The magnetization curve of a spin-½ Heisenberg strip with two sites, two hexagons and one octagon per cell

Each cell n ∈ ℤ has spins aₙ and bₙ of length ½ (ħ = 1), and

H = H₀ − h Sᶻ_total, with H₀ = Σₙ [aₙ·bₙ + aₙ·bₙ₊₁ + 2 bₙ·aₙ₊₂].

Bound M, the ground state's Sᶻ per cell, for h ≥ 0.

Bounds on energies, M and h are rounded outwards (lower ones down, upper ones up). Widths come from the printed bounds.

Let e(h) be the ground-state energy per cell. At h = 2.8, the translates of

K = 0.9 a₁·b₁ + 0.1 a₂·b₂ + a₁·b₂ + 2 b₁·a₃ − 1.1 aᶻ₁ − 0.1 aᶻ₂ − 1.6 aᶻ₃ − 2.2 bᶻ₁ − 0.6 bᶻ₂

add up to H. The lowest sectors of K begin at −2.330 for total Sᶻ = −½ (10 states), −2.4584 for ½ (10), −2.410 for 3/2 (5) and −1.8 for 5/2 (1). So e(2.8) ≥ −2.459.

Below, L ≤ e comes in the same way from clusters of up to eleven spins, with optimized weights. These are separate certificates, which are not printed, and L(2.8) = −2.222 improves on the bound from K. A matrix-product state with ⟨H₀⟩ ≤ ε and magnetization m (both rounded safely) gives e ≤ U = ε − hm, rounded up. Reversing all spins shows that M ≥ 0 for h > 0. A ground state at h is a trial state at h′, so (h′ − h)M ≤ U(h) − L(h′), and the best h′ on each side gives the last column. A cluster certificate proves M = 1 for h > 4.001.

h | ε | m | U | L | proved M
0 | −1.6167 | 0 | −1.6167 | −1.706 | within ±0.13
0.4 | −1.6165 | 0.0004 | −1.6166 | −1.711 | 0 to 0.18
0.8 | −1.5806 | 0.058 | −1.627 | −1.727 | 0 to 0.25
1.2 | −1.5062 | 0.1321 | −1.6647 | −1.761 | 0 to 0.32
1.6 | −1.3899 | 0.2149 | −1.7337 | −1.821 | 0.01 to 0.40
2 | −1.2279 | 0.3048 | −1.8375 | −1.921 | 0.09 to 0.49
2.4 | −1.0206 | 0.399 | −1.9782 | −2.047 | 0.19 to 0.56
2.8 | −0.761 | 0.4987 | −2.1573 | −2.222 | 0.29 to 0.66
3.2 | −0.4062 | 0.6167 | −2.3796 | −2.425 | 0.41 to 0.76
3.6 | 0.1059 | 0.7669 | −2.6549 | −2.68 | 0.57 to 0.87
4 | 1.00001 | 1 | −2.99999 | −3.00001 | 0.79 to 1
4.4 | 1 | 1 | −3.4 | −3.4 | 1

At h = 2, the rows 1.2 and 2.8 give (−1.761 + 1.8375)/0.8 ≤ M ≤ (−1.8375 + 2.222)/0.8. That interval depends on the cluster (a run of sites in the order a₁, b₁, a₂, …) as follows. The row a₁…a₃ beats the −2.459 of K on the same cluster, because K has simple weights in place of the optimal ones.

best of up to three clusters of each length, by the sum of both L | L(1.2) | L(2.8) | M(2) | width, as a part of saturation | time
a₁…a₃ | −2.307 | −2.425 | 0 to 0.74 | 74% | 0.09 s
a₁…b₃ | −2.288 | −2.411 | 0 to 0.72 | 72% | 0.1 s
a₁…a₄ | −1.91 | −2.338 | 0 to 0.63 | 63% | 0.2 s
b₁…a₅ | −1.821 | −2.27 | 0.02 to 0.55 | 53% | 0.5 s
a₁…a₅ | −1.818 | −2.256 | 0.02 to 0.53 | 51% | 1 s
b₁…a₆ | −1.767 | −2.226 | 0.08 to 0.49 | 41% | 1 s
first table (up to 11 spins) | −1.761 | −2.222 | 0.09 to 0.49 | 40% | 5 s

The rounded table can't prove an exactly flat plateau, but it limits how wide one can be. A state of magnetization M has ⟨H₀⟩ ≥ L + hM for every row of the first table. To be a ground state it must lie at or below every trial energy, which is possible only between the fields listed here for chosen values of M.

M | ⟨H₀⟩ ≥ | lowest h | highest h
0 | −1.706 | 0 | (−1.3899 + 1.706)/0.2149 ≤ 1.48
1/2 | −0.822 | (−0.822 + 1.2279)/(0.5 − 0.3048) ≥ 2.07 | (0.1059 + 0.822)/(0.7669 − 0.5) ≤ 3.48